Is there a complete gap above band 1 of a rectangular lattice with plane group pm?

An atom in the infinite continuum has H = −∇² + V with

V = cos y + 0.6 cos x + 0.6 cos x sin y.

The coordinates are the phases bᵢ·r of the cell's reciprocal basis, so ∇² = ∂x² + 0.5∂y², with energies in units of ħ²b₁²/2m. Reciprocal vectors G = (h, j) have integer entries, and |G|² = h² + 0.5j². Bound Δ = min E₂(k) − max E₁(k), over the whole Brillouin zone of the primitive cell.

Bounds are rounded outwards (lower ones down, upper ones up), and squared distances are rounded up. Percentages and bounds on Δ come from the printed numbers, unless marked “before rounding” or “by slope”.

Term by term V ≥ −(1×1 + 0.6×1 + 0.6×1) = −2.2, and subdividing the cell proves V ≥ v = −1.77. Treated as separate oscillators (uncertified), the wells give Δ ≈ 1.1.

well at (in units of π) | per primitive cell | V | curvatures κ | quanta √(2κ) | lowest level
(1, 0.83) | 1 | −1.77 | 0.583, 0.909 | 1.08, 1.35 | −0.56

Symmetry and time reversal leave 1/4 of the zone, a quadrilateral with corners Γ = (0, 0), Y = (0, 1/2), X = (1/2, 0) and S = (1/2, 1/2), where |k|² ≤ 3/8. Plane waves up to a cutoff give upper bounds. On the rest H(k) ≥ d(G) = (|G| − |k|max)² − 1.77. If every d exceeds 0.2, subtracting Σ V|G⟩⟨G|V/(d − 0.2) over them (Schur) gives a lower matrix, whose levels below 0.2 are lower bounds at every k. Where a coarse search puts the edges, the two matrices give:

G² up to | waves | least d | E₁ at S | E₂ at X
2 | 11 | (√3 − 0.612)² − 1.77 ≈ −0.5 | ≤ −0.603, no lower bound | ≤ −0.020, no lower bound
5.5 | 27 | (√6 − 0.612)² − 1.77 ≈ 1.6 | [−0.688, −0.674] | [−0.0701, −0.0626]
11 | 51 | (√12 − 0.612)² − 1.77 ≈ 6.4 | [−0.679053, −0.679038] | [−0.065100, −0.065093]

With 51 waves, the symmetry points and corners show that Δ ≤ −0.065 + 0.68 = 0.615:

k | levels for V = 0 | E₁ | E₂
Γ | 0, 1/2 (×2) | [−0.741, −0.740] | [0.086, 0.087]
Y | 1/8 (×2) | [−0.739, −0.738] | [0.047, 0.048]
X | 1/4 (×2) | [−0.682, −0.681] | [−0.066, −0.065]
S | 3/8 (×4) | [−0.680, −0.679] | [−0.063, −0.062]

In between, use that H(k) − |k|² is affine in k. Cut the domain into six cells and freeze the lowest state of each centre. Its energy is at least E₁ and convex in k, so the corners prove E₁ ≤ −0.635:

corners | top Ritz value there
Γ, Y, (1/4, 1/4) | −0.706, −0.702, −0.695
Γ, (1/4, 0), (1/4, 1/4) | −0.721, −0.705, −0.694
(1/4, 0), X, (1/4, 1/4) | −0.702, −0.637, −0.691
(1/4, 1/4), Y, (1/4, 1/2) | −0.693, −0.718, −0.702
(1/4, 1/4), (1/4, 1/2), S | −0.690, −0.700, −0.635
(1/4, 1/4), X, S | −0.675, −0.639, −0.635

For E₂, cut the domain afresh, and in each cell add to the lower matrix a large multiple of the projector on the centre's lowest state. That has rank one, so the least eigenvalue μ is still at most E₂. For any point c, μ − |k − c|² is concave in k, so its least value at the corners bounds the whole cell. With rounded entries this gives E₂ ≥ −0.108:

corners | μ there | c | squared distance to c | least difference
Γ, Y, (1/4, 1/4) | 0.060, 0.019, 0.023 | (0.1, 0.33) | 0.065, 0.025, 0.026 | −0.006
Γ, (1/4, 0), (1/4, 1/4) | 0.083, 0.034, 0.023 | (0.22, 0.17) | 0.063, 0.016, 0.005 | 0.018
(1/4, 0), X, (1/4, 1/4) | 0.032, −0.102, 0.022 | X | 0.063, 0, 0.094 | −0.102
(1/4, 1/4), Y, (1/4, 1/2) | 0.023, 0.043, 0.020 | (0.17, 0.39) | 0.017, 0.035, 0.013 | 0.006
(1/4, 1/4), (1/4, 1/2), S | 0.021, 0.019, −0.099 | S | 0.094, 0.063, 0 | −0.099
(1/4, 1/4), X, S | 0.008, −0.077, −0.074 | (0.5, 0.24) | 0.063, 0.029, 0.034 | −0.108

Conversely, E₁ ≥ −0.679053 at S and E₂ ≤ −0.065093 at X, so Δ ≤ 0.613960. The slack is the distance to that, as a share of its size. Now bisect the worst cell repeatedly, each half keeping its parent's bound if that is better. Here the corner values and distances aren't rounded. For comparison, the last column uses only that √(E + 1.77) has slope at most 1 in k, with at least as many cells.

cells | max E₁ ≤ | min E₂ ≥ | Δ ≥ | slack | time | Δ ≥, by slope
2 + 2 | −0.551 | −0.183 | 0.368 | 40% | 10 ms | −0.984
6 + 6 | −0.635 | −0.107 | 0.528 | 14% | 45 ms | −0.285
24 + 24 | −0.673 | −0.070 | 0.603 | 1.8% | 0.2 s | 0.184
100 + 100 | −0.678979 | −0.065118 | 0.613861 | 0.016% | 0.8 s | 0.423

So 0.613861 ≤ Δ ≤ 0.613960, and the gap is complete. Before rounding, the cutoff's uncertainty in the two levels behind the upper bound makes up 21% of this interval. Discarding the cells whose bounds rule them out puts the maximum within 0.18 of S and the minimum within 0.11 of X, up to symmetry, so the gap is indirect. The oscillator estimate is about 1.8 times the gap.

The same proof at other depths gives:

V scaled by | max E₁ | min E₂ | Δ
0.25 | [0.149, 0.152] | [0.216, 0.217] | [0.064, 0.068]
0.5 | [−0.107, −0.106] | [0.182, 0.185] | [0.288, 0.292]
0.75 | [−0.385, −0.384] | [0.068, 0.071] | [0.452, 0.456]
1 | [−0.679053, −0.678979] | [−0.065118, −0.065093] | [0.613861, 0.613960]